Sharing the kinetic energy among the terms of the potential 0.25r + r³ in four dimensions

In the continuum in four dimensions, H = −∇² + V(r) (ħ = 1, mass ½), with V(r) = 0.25r + r³. Bound the lowest level E for ℓ = 0, ℓ = 2 and ℓ = 4 by splitting H into two one-term problems. Errors, in brackets, are relative to the kinetic energy.

Bounds are rounded outwards (lower ones down, upper ones up), and the scaled levels ε are rounded down. Errors come from the printed numbers.

Give each term a share x of T = −∇². The lowest level of a sum is at least the sum of the lowest levels, which by scaling are 0.25^(2/3) x^(1/3) ε for 0.25r and x^(3/5) ε for r³. Each ε is the level for coefficients of unit size. It depends on λ, where the centrifugal term is (λ² − ¼)/r². Validated node counts bound ε from below. The best shares make ⟨T⟩ equal in the pieces' own ground states. Next, λ²/r² can have its own shares y, so that a piece's kinetic part is proportional to x(−d²/dr² − 1/(4r²)) + yλ²/r², and its own λ is λ√(y/x). The best y make the pieces agree on ⟨1/r²⟩ too. Moments are uncertified, as is a piece's slack, which is its energy in the true state minus its lowest level. Errors are measured from the middle of the true level's interval.

For ℓ = 0, λ = 1, and the true level has 5.067566 < E < 5.067567, ⟨T⟩ ≈ 2.93 and ⟨1/r²⟩ ≈ 1.41. With ε = 2.87209 and 4.78991, equal shares give 0.905 + 3.160, or E ≥ 4.06 (34%), and ⟨T⟩ ≈ 0.603 and 3.79. Shares 0.0467 and 0.9533 give 0.41045 + 4.65442, or E ≥ 5.0648 (0.094%), with ⟨T⟩ ≈ 2.93 and 2.93, and ⟨1/r²⟩ ≈ 1.56 and 1.40. With both kinds of share:
term | x | y | own λ | ε | level | ⟨1/r²⟩ | share of slack
0.25r | 0.038 | 0.057 | 1.2247 | 3.09665 | 0.41316 | 1.41 | 96%
r³ | 0.962 | 0.943 | 0.99008 | 4.76268 | 4.65325 | 1.41 | 4%
This sums to E ≥ 5.0664 (0.040%), so y removes 58% of the error. The radial function exp(−½(r/b)²) has ⟨H⟩ ≈ 2/b² + 0.332335b + 3.32335b³. At b = 0.825 that is 2.9385 + 0.2742 + 1.8661, so E ≤ 5.079 (0.39%). The radial function exp(−½(r/b)^2.2) has ⟨H⟩ ≈ 2.3805/b² + 0.306516b + 2.542342b³. At b = 0.901 that is 2.932369 + 0.276171 + 1.859552, so E ≤ 5.06810 (0.018%).

For ℓ = 2, λ = 3, and the true level has 11.075488 < E < 11.075489, ⟨T⟩ ≈ 6.49 and ⟨1/r²⟩ ≈ 0.528. With ε = 4.65816 and 10.6924, equal shares give 1.467 + 7.054, or E ≥ 8.52 (39%), and ⟨T⟩ ≈ 0.978 and 8.47. Shares 0.0292 and 0.9708 give 0.56925 + 10.50396, or E ≥ 11.0732 (0.035%), with ⟨T⟩ ≈ 6.50 and 6.49, and ⟨1/r²⟩ ≈ 0.559 and 0.527. With both kinds of share:
term | x | y | own λ | ε | level | ⟨1/r²⟩
0.25r | 0.021 | 0.0326 | 3.7378 | 5.23247 | 0.572893 | 0.528
r³ | 0.979 | 0.9674 | 2.9822 | 10.6367 | 10.502109 | 0.528
This sums to E ≥ 11.07500 (0.0075%), so y removes 79% of the error. The radial function r² exp(−½(r/b)^2.2) has ⟨H⟩ ≈ 5.012251/b² + 0.434478b + 6.1942597b³. At b = 0.879 that is 6.487167 + 0.381906 + 4.206840, so E ≤ 11.07592 (0.0066%).

For ℓ = 4, λ = 5, and the true level has 17.669666 < E < 17.669667, ⟨T⟩ ≈ 10.4 and ⟨1/r²⟩ ≈ 0.341. With ε = 6.14867 and 17.2122, equal shares give 1.937 + 11.356, or E ≥ 13.2 (43%), and ⟨T⟩ ≈ 1.29 and 13.6. Shares 0.0218 and 0.9782 give 0.68165 + 16.98607, or E ≥ 17.6677 (0.019%), with ⟨T⟩ ≈ 10.4 and 10.4, and ⟨1/r²⟩ ≈ 0.355 and 0.341. With both kinds of share:
term | x | y | own λ | ε | level | ⟨1/r²⟩
0.25r | 0.015 | 0.0235 | 6.2583 | 6.99859 | 0.684964 | 0.341
r³ | 0.985 | 0.9765 | 4.9784 | 17.1391 | 16.984382 | 0.341
This sums to E ≥ 17.66934 (0.0031%), so y removes 83% of the error. The radial function r⁴ exp(−½(r/b)^2.2) has ⟨H⟩ ≈ 7.768373/b² + 0.52838b + 10.554136b³. At b = 0.863 that is 10.430580 + 0.455992 + 6.783519, so E ≤ 17.67010 (0.0042%).